Ground-state bootstrap of two coupled Kerr oscillators with one- and two-photon driving

Bosonic modes a and b have, with no cut-off on the number of quanta,
  H = a†²a² − 0.5(a†² + a²) + 0.5b†²b² + 0.5(b† + b) − 2(a†b† + ab).
Bound its lowest eigenvalue E₀ on both sides.

Bounds, including derived ones, are rounded outwards (lower ones down, upper ones up). Widths and growth factors come from the printed numbers.

Means are taken in a ground state, averaged over complex conjugation, so they are real. The equations of motion are
  [a, H] = 2a†a² − a† − 2b†
  [b, H] = b†b² − 2a† + 0.5
Stationarity, ⟨[O, H]⟩ = 0, gives
  O = a: 2⟨a†a²⟩ − ⟨a⟩ − 2⟨b⟩ = 0
  O = b: ⟨b†b²⟩ − 2⟨a⟩ + 0.5 = 0
  O = a²: 4⟨a†a³⟩ + 2⟨a²⟩ − 2⟨a†a⟩ − 4⟨b†a⟩ − 1 = 0
  O = a†b: −2⟨a†b†a²⟩ + ⟨b†²ab⟩ − 2⟨a²⟩ + ⟨ab⟩ + 2⟨b²⟩ + 0.5⟨a⟩ = 0
  O = ab: 2⟨a†a²b⟩ + ⟨b†ab²⟩ − 2⟨a†a⟩ − ⟨b†a⟩ − 2⟨b†b⟩ + 0.5⟨a⟩ − 2 = 0
No operator lowers the ground energy, so ⟨O†[H, O]⟩ ≥ 0:
  O = a: −2⟨a†²a²⟩ + ⟨a²⟩ + 2⟨ab⟩ ≥ 0
  O = a†: 2⟨a†²a²⟩ − ⟨a²⟩ + 4⟨a†a⟩ − 2⟨ab⟩ ≥ 0
  O = b: −⟨b†²b²⟩ + 2⟨ab⟩ − 0.5⟨b⟩ ≥ 0
  O = b†: ⟨b†²b²⟩ − 2⟨ab⟩ + 2⟨b†b⟩ + 0.5⟨b⟩ ≥ 0
  O = a†a: 2⟨a²⟩ + 2⟨ab⟩ ≥ 0
  O = a†b: 2⟨a†²b†a²b⟩ − ⟨a†b†²ab²⟩ + 2⟨a†a²b⟩ − ⟨b†a²b⟩ + 4⟨a†b†ab⟩ − 2⟨b†ab²⟩ − ⟨b†²b²⟩ − 0.5⟨a†ab⟩ + 4⟨ab⟩ − 0.5⟨b⟩ ≥ 0

By themselves, squares O†O with O above degree 2 add nothing, since their leading terms can't cancel. They count in the rows that impose both ⟨O†O⟩ ≥ 0 and ⟨O†[H, O]⟩ ≥ 0. The table has the least and greatest ⟨H⟩ that the constraints allow, for all O up to a degree, from exactly checked semidefinite duals. The width between them is relative to 1.13, the best upper bound's gain over the best coherent state, whose energy is about −5.618.

constraints | free moments | lower | upper | width | seconds
squares only | 37 | −6.7549 | none | — | 0.05
both, degree 2 | 51 | −6.7549 | −2.946 | 3.4 | 0.2
both, degree 3 | 120 | −6.75069 | −5.216 | 1.4 | 2
both, degree 4 | 228 | −6.7505229 | −6.7479 | 0.0023 | 25

A trial state with 30 oscillator states a mode gives E₀ ≤ −6.7505205. With constraints left out at degree 3, each bound's distance from the opposite end of the best interval, [−6.7505229, −6.7505205], grows by the factor in brackets:

restriction | lower | upper
O above degree 2 only annihilates | −6.7538 (×19) | −3.914 (×1.8)
O above degree 2 has at most one creation operator | −6.7519 (×8.1) | −4.160 (×1.7)
no O above degree 2 mixes modes | −6.7526 (×12) | −3.436 (×2.2)
⟨O†[H, O]⟩ ≥ 0 only to degree 2, stationarity kept | −6.75095 (×2.5) | −4.229 (×1.6)
⟨O†O⟩ only to degree 2 | −6.7544 (×23) | −4.204 (×1.7)

With ⟨H⟩ at most the trial state's energy, the constraints bound other means, beside uncertified values.

mean of | certified at degree 3 | an optimum with squares only
a†a | [1.78889, 1.78955] | 1.79
b†b | [2.3408, 2.3422] | 2.34
a†²a² | [2.5972, 2.5991] | 2.60
a† + a | [−2.5330, −2.5305] | −2.53
a†² + a² | [2.6988, 2.7005] | 2.70
a†b + b†a | [3.2888, 3.2915] | 3.28
a†b† + ab | [4.37904, 4.37996] | 4.38
a†b†ab | [4.8294, 4.8310] | 4.84

The best coherent state, rounded to a = −1.3 and b = −1.5, gives E₀ ≤ −5.602. The ratio ⟨a†²a²⟩/⟨a†a⟩² is in [0.8109, 0.8122], so the number distribution is narrower than Poisson's. The variance of a + a† is in [0.860, 0.877], below the vacuum's 1. The covariance of a†a and b†b is positive, in [0.6379, 0.6436].